Temple and Lehmann bounds for a rounded exponential well in the s wave

In the continuum in three dimensions, H = −∇² + V(r) (ħ = 1, mass ½), with V(r) = −60(1 + r)e^(−r). Bound the lowest level E with ℓ = 0, using N-term polynomials in r times r e^(−2.5r) or in r² times r e^(−2r²) as reduced radial functions. Errors are relative to the binding energy.

Bounds are rounded outwards (lower ones down, upper ones up), and Temple's parameter ρ is rounded down. Errors and the gap come from the printed numbers.

Temple's bound, E ≥ ⟨H⟩ − σ²/(ρ − ⟨H⟩) with σ² = ⟨H²⟩ − ⟨H⟩², follows from (H − E)(H − ρ) ≥ 0. It needs a ρ above ⟨H⟩ and no higher than the rest of this sector's spectrum. Interval arithmetic shows V ≥ −15.075 − 0.00444411/sinh²(0.67r) − 44.41937324 sech²(0.67r). That Pöschl–Teller potential, a constant plus α²s(s − 1)/sinh²(αr) − α²b(b + 1) sech²(αr) with α = 0.67, s = 0.99 and b = 9.46, adds −α²(b − s − 2n)² to that constant for n nodes. It therefore has its second level at −15.075 − (0.67·6.47)² ≈ −33.87, so take ρ = −33.9. For reference, node counting gives −47.0221887 < E < −47.0221885. The tables give the N-term Ritz upper bound, that state's variance and Temple bound, and Lehmann's lower bound. Brackets give errors from the middle of the node count's interval.

For u = r e^(−2.5r), Hu/u = 5/r − 6.25 − 60e^(−r) − 60r e^(−r). ⟨1/r⟩ = 5/2 = 2.5, ⟨e^(−r)⟩ = 125/216 ≈ 0.5787037 and ⟨r e^(−r)⟩ = 125/432 ≈ 0.2893519, so ⟨H⟩ ≈ −45.8333. The square is 25/r² − 62.5/r + 39.0625 − 600e^(−r)/r + 150e^(−r) + 750r e^(−r) + 3600e^(−2r) + 7200r e^(−2r) + 3600r²e^(−2r), so ⟨H²⟩ ≈ 312.5000 − 156.2500 + 39.0625 − 1041.6667 + 86.8056 + 217.0139 + 1311.9534 + 1124.5314 + 321.2947 ≈ 2215.24 and σ² ≈ 114.55. Temple subtracts 114.55/11.933 ≈ 9.599.
With u normalized and ru added, the matrices of 1, H and H² are S ≈ [[1, 0.6], [0.6, 0.48]], H ≈ [[−45.8333, −27.6852], [−27.6852, −20.2191]] and G ≈ [[2215.24, 1253.51], [1253.51, 890.617]]. From the unrounded entries, Ritz's equation is λ² + 74.9743λ + 1335.34 ≈ 0. Lehmann's bound, the best Temple bound in the span, is the root below ρ of det(G − ρH − λ(H − ρS)), here λ² − 63.1363λ − 5331.88 ≈ 0.
N | Ritz | its σ² | its Temple bound | Lehmann
1 | −45.8 (2.6%) | 115 | −55.5 (18%) | −55.5 (18%)
2 | −45.8 (2.6%) | 98.3 | −54.1 (15%) | −47.99 (2.1%)
3 | −46.755 (0.57%) | 9.08 | −47.47 (0.95%) | −47.17 (0.31%)
4 | −46.980 (0.090%) | 10.3 | −47.77 (1.6%) | −47.17 (0.31%)
6 | −47.003 (0.041%) | 3.14 | −47.25 (0.48%) | −47.035 (0.027%)
8 | −47.02140 (0.0017%) | 0.464 | −47.057 (0.074%) | −47.0278 (0.012%)
At N = 8 (50 ms), the Ritz state's innermost 1% of probability carries 87% of σ², and its outermost 1% carries 2%.

For u = r e^(−2r²), Hu/u = 12 − 16r² − 60e^(−r) − 60r e^(−r). ⟨r²⟩ = 3/8 = 0.375, ⟨e^(−r)⟩ ≈ 0.584545074 and ⟨r e^(−r)⟩ ≈ 0.298534812, so ⟨H⟩ ≈ −46.9847932. The square is 144 − 384r² + 256r⁴ − 1440e^(−r) − 1440r e^(−r) + 1920r²e^(−r) + 1920r³e^(−r) + 3600e^(−2r) + 7200r e^(−2r) + 3600r²e^(−2r), so ⟨H²⟩ ≈ 144.00000 − 144.00000 + 60.00000 − 841.74491 − 429.89013 + 349.22410 + 242.94041 + 1293.64536 + 1198.85708 + 335.25987 ≈ 2208.29178 and σ² ≈ 0.72099. Temple subtracts 0.72099/13.085 ≈ 0.05510.
Adding r²u gives S ≈ [[1, 0.375], [0.375, 0.234375]], H ≈ [[−46.9848, −17.7551], [−17.7551, −9.80049]] and G ≈ [[2208.29, 839.44], [839.44, 421.753]]. From the unrounded entries, Ritz's equation is λ² + 79.95940λ + 1549.108 ≈ 0. Lehmann's is λ² + 71.49714λ + 1150.564 ≈ 0.
N | Ritz | its σ² | its Temple bound | Lehmann
1 | −46.984 (0.081%) | 0.721 | −47.040 (0.038%) | −47.040 (0.038%)
2 | −46.9988 (0.050%) | 0.628 | −47.047 (0.053%) | −47.036 (0.029%)
3 | −47.02189 (0.00064%) | 0.0155 | −47.02308 (0.0019%) | −47.02307 (0.0019%)
4 | −47.0218955 (0.00062%) | 0.01594 | −47.02312 (0.0020%) | −47.02292 (0.0016%)
6 | −47.022176 (0.000027%) | 0.00114 | −47.022263 (0.00016%) | −47.022259 (0.00015%)
8 | −47.0221870 (3.4×10⁻⁶%) | 0.000203 | −47.022203 (0.000031%) | −47.022202 (0.000028%)
At N = 8 (1.0 s), the Ritz state's innermost 1% of probability carries 21% of σ², and its outermost 1% carries 16%.

With ρ = −33.9, the tables give at best −47.022202 ≤ E ≤ −47.0221870, a gap of 0.000032%.